Bosons with frustrated hopping on the zigzag chain at filling 1

Each site of the infinite zigzag chain (short bonds join i to i + 1, and long bonds i to i + 2) holds any number of bosons, n = b†b. A site has 2 short bonds and 2 long bonds.
H = Σ_short K_ij + ¼ Σ_long K_ij + Σ u_i, with K_ij = b_i†b_j + h.c. and u = 2n(n − 1).
Bound e, the lowest energy per site at mean density ⟨n⟩ = 1.

Bounds and percentage ranges are rounded outwards (lower ends down, upper ends up). Gaps and other percentages come from the printed numbers.

Anderson's bound writes H as a sum of overlapping cluster Hamiltonians h, each at least its lowest level. Single bonds need no chemical potential here. Each h conserves N = Σ n, so small N can be diagonalized (levels at or near the minimum are rounded down, to certified floors). For the tail of large N, h is bounded by a sum of one-site floors, since ±K_ij ≤ n_i + n_j.
A short bond has h = K₁₂ + 0.4(u₁ + u₂). On |0, 2⟩, |1, 1⟩, |2, 0⟩ it is [1.6, √2, 0; √2, 0, √2; 0, √2, 1.6]. For N = 0…3 the lowest levels are 0, −1, −1.3541, −0.924. For whole n the floor is 0.8n² − 1.8n ≥ 0.6n − 1.6 on each end, so h ≥ 0.6N − 3.2, which is at least −0.8 from N = 4 on.
A long bond has 1/4 times the h of a short bond.
So e ≥ −1.3541 − 0.3386 ≥ −1.693.

For the star of bonds around a site, let h be 0.59u − 0.3n at the centre, plus the mean of 0.35u + 0.05n + K over its 2 short neighbours, plus the mean of 0.06u + 0.1n + 0.25K over its 2 long neighbours. For N = 0…7 the lowest levels are 0, −0.884, −1.292, −1.471, −1.5279, −1.526, −1.467, −1.355, and none is below −1.190 from there to N = 11. For whole n the floor is 1.18n² − 2.73n ≥ 0.3n − 1.85 on the centre, 0.35n² − 0.825n ≥ 0.3n − 0.85 on each of 2 tips and 0.06n² − 0.135n ≥ 0.3n − 0.78 on each of 2 tips, so h ≥ 0.3N − 5.11, which is at least −1.51 from N = 12 on. The stars add up to H with u replaced by u − 0.15n, so e ≥ 0.15 − 1.5279 ≥ −1.378.

Trial states bound e from above. The best Gutzwiller product of one-site states that was found has probabilities P(0), P(1), … ≈ 0.160, 0.687, 0.147, 0.006, <0.001, … with |⟨b⟩| = 0.83; its phases are optimized over a 2-site cell. From its unrounded amplitudes, on-site energy 0.6634 and hopping −1.0433 give e ≤ −0.379. Products of clusters of 2 sites, holding 1/2 of the short bonds, give −0.484. Matrix-product states of bond dimension 2, 4, 8 and 12 give −0.549, −0.666, −0.667 and −0.667.

In the table, a cluster's bonds first have equal weights within a class, each with its share of its ends. Then each u, n and bond gets its own weight. The chemical potential is optimized for every entry. Sectors up to the listed N are certified one by one. A star's rim is the bonds among its tips. An asterisk means that the tail's floor is reached, so a higher N could do better. Gaps from the reweighted bounds to −0.667 are relative to T = 1.07, the size of the hopping energy in the matrix-product state.
clusters | sites | N ≤ | states in the largest sector | e ≥ (equal) | e ≥ (reweighted) | gap | seconds
bonds | 2, 2 | 24 | 25 | −1.693 | −1.693 | 96% | 0.2
pairs of adjacent bonds of one class | 3, 3 | 7 | 36 | −1.510 | −1.498 | 78% | 0.1
triangles | 3 | 13 | 105 | −0.824 | −0.704* | 3.5% | 0.4
two triangles on one bond | 4 | 17 | 1140 | −0.779 | −0.686* | 1.8% | 4
stars | 5 | 12 | 1820 | −1.384 | −1.376 | 66% | 7
stars with their rims | 5 | 12 | 1820 | −0.755 | −0.692* | 2.3% | 6

For the two triangles on one bond, leaving the weights of n, of u or of the bonds unoptimized gives −0.721, −0.754 or −0.764. With all weights free, also making equivalent sites agree on every P(n) up to n = 4 gives −0.681. Thus −0.681 ≤ e ≤ −0.667, and the Gutzwiller bound is too high by 26% to 29% of T.

With the hopping scaled by s, using reweighted two triangles on one bond:
s | e ≥ | Gutzwiller e ≤ | its largest |⟨b⟩|
1/4 | −0.063 | 0.000 | 0
1/2 | −0.220 | −0.004 | 0.37
3/4 | −0.434 | −0.144 | 0.73
5/4 | −0.968 (limited by the tail) | −0.657 | 0.88
3/2 | −1.280 (limited by the tail) | −0.958 | 0.91
2 | −1.948 (limited by the tail) | −1.602 | 0.94
As e is concave in s, the true hopping energy at s = 1 is at least (−0.968 + 0.667)/0.25 = −1.204 and at most (−0.667 + 0.434)/0.25 = −0.932.